The spin of seven strongly repelling electrons on an eight-dot piece of the triangular lattice

The dots, with one orbital each, lie on a triangular grid:

 1   2   3
   4       5
     6   7   8

The 10 nearest-neighbour bonds are 1–2–3, 6–7–8, 1–4, 2–4, 3–5, 4–6, 5–7 and 5–8. The Hamiltonian is H = −t Σ hᵢⱼ + U Σ nᵢ↑nᵢ↓, where hᵢⱼ = Σσ (c†ᵢσ cⱼσ + h.c.) hops along a bond. Here t = −1, so energies are in units of |t|.

This finite Hubbard model holds seven electrons, and E(S) is its lowest energy with total spin S. Which spin does the ground state have at large U, and from which U on can that be proved?

Each U that suffices for the proof is rounded up (after a tiny safety margin that can shift even round values), as are bounds marked ≤, and any U up to which a trial state wins is rounded down. Ratios and percentages come from the printed numbers.

The one-electron levels are −2, −1.56155, −1 (twice), 0, 1, 2 and 2.56155. The fully polarized state fills the lowest seven, for an energy of −2.5616 at any U. There is one hole, and the product of the matrix elements −t is positive around every loop, so Nagaoka's theorem puts that state among the lowest at U = ∞. Let T be the hopping, P project on states with no doubly occupied dot, and Q = 1 − P. At U = ∞ only PTP is left.

S | multiplets in P | in Q | lowest of T | lowest of PTP
1/2 | 112 | 2240 | −10.1231 | −2.54334
3/2 | 112 | 1232 | −9.1231 | −2.54600
5/2 | 48 | 168 | −6.5616 | −2.54369
7/2 | 8 | 0 | −2.5616 | −2.56155

The octet wins at U = ∞, and since that state feels no repulsion, its energy E* ≈ −2.56155 is an upper bound at every U. For another spin, let γ be the height of PTP above E*, and κ the depth of T below E*, so that Q(H − E*)Q ≥ U − κ. With B = QTP, the Schur complement shows that this spin lies above E* once U > κ + ‖B(PTP − E*)⁻¹B†‖, and more crudely once U > κ + ‖B‖²/γ. For S = 1/2 the crude value is about 7.5616 + 23.67/0.01821. Keeping all of QHQ gives the exact U at which the spin passes E*. Each value is rounded up and verified (9.8 s in all), and covers every larger U.

S | κ | γ | ‖B‖² | U that suffices: crude | with the resolvent | with all of QHQ
1/2 | 7.5616 | 0.01821 | 23.67 | 1308 | 470 | 462
3/2 | 6.5616 | 0.01555 | 19.05 | 1232 | 466 | 459
5/2 | 4.0001 | 0.01786 | 10.66 | 601 | 103 | 97.9

So the ground state is an octet for every U ≥ 462. The crude test asks for 2.8 times that, and the resolvent for 1.02 times. The limit is set by S = 1/2, although S = 3/2 comes closer at U = ∞. Trial states show where full polarization fails. Moving the top electron to the lowest orbital with its spin reversed gains 4.0000, and costs U times the double occupancy Σ⟨nᵢ↑⟩⟨nᵢ↓⟩ = 4×0.6780×0.1667 + 2×0.9053×0.1667 ≈ 0.754. A Gutzwiller factor g on the doubly occupied amplitudes trades one for the other.

g | ⟨T⟩ − E* ≤ | double occupancy ≤ | beats E* for U <
1 | −3.9999 | 0.75379 | 5.30
0.7 | −3.8479 | 0.60002 | 6.41
0.5 | −3.4020 | 0.43355 | 7.84
0.3 | −2.3778 | 0.21602 | 11.00
0.2 | −1.5923 | 0.10910 | 14.59
0.1 | −0.6812 | 0.02971 | 22.92
0.05 | −0.2179 | 0.00760 | 28.67

The best state with one reversed spin beats E* up to U = 97.8, and one with S = 1/2 up to 461. The threshold for full polarization therefore lies between 461 and 462. The table's best Gutzwiller state gets to 6% of the latter. Uncertified values of E(S) − E*, for the spins that depend on U, are:

U | S = 1/2 | S = 3/2 | S = 5/2
10 | −1.576 | −1.424 | −0.750
20 | −0.752 | −0.698 | −0.310
50 | −0.257 | −0.249 | −0.038
100 | −0.103 | −0.101 | 0.001
200 | −0.028 | −0.029 | 0.010
500 | 0.001 | 0.001 | 0.015
1000 | 0.010 | 0.009 | 0.016

Other electron numbers N < 8 go the same way. Near ties at U = ∞ are left undecided.

N | E* | other S | κ | γ | ‖B‖² | U with the resolvent | with all of QHQ
2 | −3.562 (S = 0 or 1, within 0.01) | – | – | – | – | – | –
3 | −4.6038 (S = 1/2) | 3/2 | −0.0423 | 0.0423 | 0.00 | 0 | 0
4 | −5.6110 (S = 0) | 1 | 0.9506 | 0.0148 | 11.49 | 112 | 108
4 | the same | 2 | −0.0495 | 0.0495 | 0.00 | 0 | 0
5 | −5.5616 (S = 5/2) | 1/2 | 2.5615 | 0.1489 | 20.34 | 27.1 | 22.4
5 | the same | 3/2 | 2.0000 | 0.0733 | 11.49 | 24.2 | 20
6 | −4.6727 (S = 0) | 1 | 4.4504 | 0.0130 | 20.51 | 474 | 468
6 | the same | 2 | 2.8889 | 0.0118 | 11.14 | 551 | 547
6 | the same | 3 | −0.1112 | 0.1112 | 0.00 | 0 | 0